When does the tail 1/r⁵ + 4/r⁶ outside a hard core first bind in the d wave? Pointwise and averaged bounds

Take H = −∇² − g v(r) (ħ = 1, mass ½) in the continuum in three dimensions, with v(r) = 1/r⁵ + 4/r⁶ outside a hard core at r = 1, where the wavefunction vanishes. Bound states with ℓ = 2 appear at g = g₁, g₂, …. Write the radial function at zero energy as f/r³, and bound g₁ by iterating from f₀ = 1. Compare the start 1 − 1/r², and the case of ℓ = 3.

Bounds are rounded outwards (lower ones down, upper ones up), and Temple's parameter ρ is rounded down. Errors and gaps come from the printed numbers.

Let h = Gf be the bounded solution of −h″ + 4h′/r = v f with h(1) = 0. G has a positive kernel and eigenvalues 1/gⱼ, so g₁ lies between the extremes of f/Gf for any positive f (Collatz–Wielandt). Put fₙ₊₁ = Gfₙ.

v f₀ = 1/r⁵ + 4/r⁶
f₁ = 11/72 − 1/(24r³) − 1/(9r⁴)
f₀/f₁ has its minimum 1/(11/72) = 72/11 ≈ 6.5455 at r = ∞, and diverges at r = 1. Indeed f₀ − (72/11)f₁ = z³(3 + 8z)/11 ≥ 0, with z = 1/r.
v f₁ = 11/(72r⁵) + 11/(18r⁶) − 1/(24r⁸) − 5/(18r⁹) − 4/(9r¹⁰)
f₂ = 78509/5189184 − 11/(1728r³) − 11/(648r⁴) + 1/(1584r⁶) + 5/(1512r⁷) + 1/(234r⁸)
f₁/f₂ has its minimum (11/72)/(78509/5189184) = 792792/78509 ≈ 10.098 at r = ∞, and has its maximum, from the slopes, (41/72)/(19181/741312) = 422136/19181 ≈ 22.008 at r = 1. Indeed f₁ − (792792/78509)f₂ = z³(1 − z)(10653 + 39061z + 39061z² + 36058z³ + 20328z⁴)/471054 ≥ 0, with z = 1/r. Then f₃ and f₄ are found in the same way, but not written out.

G is symmetric, so aᵢ₊ⱼ = ∫₁^∞ v fᵢ fⱼ dr/r⁴ depends only on i + j, and each aₖ/aₖ₊₁ is a Rayleigh quotient above g₁.
a₀ = 1/8 + 4/9 = 41/72 ≈ 0.5694444
a₁ = 11/576 + 11/162 − 1/264 − 5/216 − 4/117 = 19181/741312 ≈ 0.02587440, a₀/a₁ = 422136/19181 ≈ 22.00803
a₂ ≈ 0.0018101747, a₁/a₂ ≈ 14.29387
a₃ ≈ 0.00013639055, a₂/a₃ ≈ 13.27200
a₄ ≈ 0.000010476664, a₃/a₄ ≈ 13.01851

Temple's inequality needs a number ρ ≤ g₂. Here Tr G = ∫₁^∞ r v (1 − 1/r⁵) dr/5 = 11/72 ≈ 0.15278, so g₁ ≤ a₁/a₂ ≤ 14.3 gives g₂ ≥ 1/(11/72 − 1/14.3) ≥ 12, which is no use, being below g₁. Likewise Tr G² = 35897/5189184 ≈ 0.0069177 gives g₂ ≥ 22.2. With ρ = 22.2, g₁ ≥ (ρaₖ₊₁ − aₖ)/(ρaₖ₊₂ − aₖ₊₁) if the numerator is positive, and k = 0 gives about 0.00496714/0.0143115. The row for fₙ gives the extremes of fₙ₋₁/fₙ, and then Temple's lower and Rayleigh's upper bound from the unrounded moments up to a₂ₙ, each pair with its relative gap.

iterate | least ratio | greatest | gap/g₁ | Temple | Rayleigh | gap/g₁
f₁ | 6.5 | none | open | 0.3 | 14.3 | 108%
f₂ | 10.0 | 22.1 | 94% | 12.65 | 13.02 | 2.9%
f₃ | 11.7 | 14.3 | 20% | 12.889 | 12.922 | 0.26%
f₄ | 12.49 | 13.28 | 6.1% | 12.9084 | 12.9118 | 0.026%

A validated node count gives 12.91056 < g₁ < 12.91057, and g₂ ≈ 39.40. Measured from the middle of that interval, the last step divided the least ratio's error by 2.9 and Rayleigh's by 9.3. Knowing g₂ ≥ 39.3 would raise Temple's bound at f₂ to 12.892, and cut its error from 2.0% to 0.14%.

Starting instead from f₀ = 1 − 1/r²:
v f₀ = 1/r⁵ + 4/r⁶ − 1/r⁷ − 4/r⁸
f₁ = 1429/19800 − 1/(24r³) − 1/(9r⁴) + 1/(50r⁵) + 2/(33r⁶)
f₀/f₁ has an interior minimum just above 12.04 at r ≈ 1.7, and has its maximum, from the slopes, 2/(419/3960) = 7920/419 ≈ 18.902 at r = 1.
v f₁ = 1429/(19800r⁵) + 1429/(4950r⁶) − 1/(24r⁸) − 5/(18r⁹) − 191/(450r¹⁰) + 116/(825r¹¹) + 8/(33r¹²)
f₂ = 744509/129729600 − 1429/(475200r³) − 1429/(178200r⁴) + 1/(1584r⁶) + 5/(1512r⁷) + 191/(46800r⁸) − 58/(51975r⁹) − 4/(2475r¹⁰)
f₁/f₂ has an interior minimum just above 12.53 at r ≈ 2.3, and has its maximum, from the slopes, (419/3960)/(200227/25945920) = 2745288/200227 ≈ 13.711 at r = 1.
a₀ = 1/8 + 4/9 − 1/5 − 8/11 + 1/12 + 4/13 = 1709/51480 ≈ 0.03319736
a₁ ≈ 0.002550224, a₀/a₁ ≈ 13.01743
a₂ ≈ 0.0001970857, a₁/a₂ ≈ 12.93967
So a₁/a₂ gives g₁ ≤ 12.940, an error of 0.23% instead of 11%, and f₁/f₂ lies between 12.53 and 13.72, a gap of 9.2% instead of 94%.

For ℓ = 3, the radial function is f/r⁴, −h″ + 6h′/r = v f with h(1) = 0, and aᵢ₊ⱼ = ∫₁^∞ v fᵢ fⱼ dr/r⁶. From f₀ = 1:
v f₀ = 1/r⁵ + 4/r⁶
f₁ = 41/330 − 1/(30r³) − 1/(11r⁴)
f₀/f₁ has its minimum 1/(41/330) = 330/41 ≈ 8.0488 at r = ∞, and diverges at r = 1. Indeed f₀ − (330/41)f₁ = z³(11 + 30z)/41 ≥ 0, with z = 1/r.
v f₁ = 41/(330r⁵) + 82/(165r⁶) − 1/(30r⁸) − 37/(165r⁹) − 4/(11r¹⁰)
f₂ = 168053/17342325 − 41/(9900r³) − 41/(3630r⁴) + 1/(2340r⁶) + 37/(16170r⁷) + 1/(330r⁸)
f₁/f₂ has its minimum (41/330)/(168053/17342325) = 4309305/336106 ≈ 12.821 at r = ∞, and has its maximum, from the slopes, (51/110)/(48821/3303300) = 1531530/48821 ≈ 31.370 at r = 1. Indeed f₁ − (4309305/336106)f₂ = z³(1 − z)(79717 + 297127z + 297127z² + 275028z³ + 156702z⁴)/4033272 ≥ 0, with z = 1/r.
a₀ = 1/10 + 4/11 = 51/110 ≈ 0.4636364
a₁ = 41/3300 + 82/1815 − 1/390 − 37/2310 − 4/165 = 48821/3303300 ≈ 0.01477946, a₀/a₁ = 1531530/48821 ≈ 31.37031
a₂ ≈ 0.0007489119, a₁/a₂ ≈ 19.73458
a₃ ≈ 0.00004139657, a₂/a₃ ≈ 18.09116
a₄ ≈ 2.345514×10⁻⁶, a₃/a₄ ≈ 17.64925
Tr G² = 30403/7707700 ≈ 0.0039445 and g₁ ≤ a₁/a₂ ≤ 19.74 allow ρ = 26.9. Temple's quotient at f₂ is about 0.000364656/0.0000216978, so the moments give 16.80 ≤ g₁ ≤ 17.65, while f₁/f₂ lies between 12.8 and 31.4. These gaps are 4.9% and 107% of the node count's g₁ ≈ 17.43.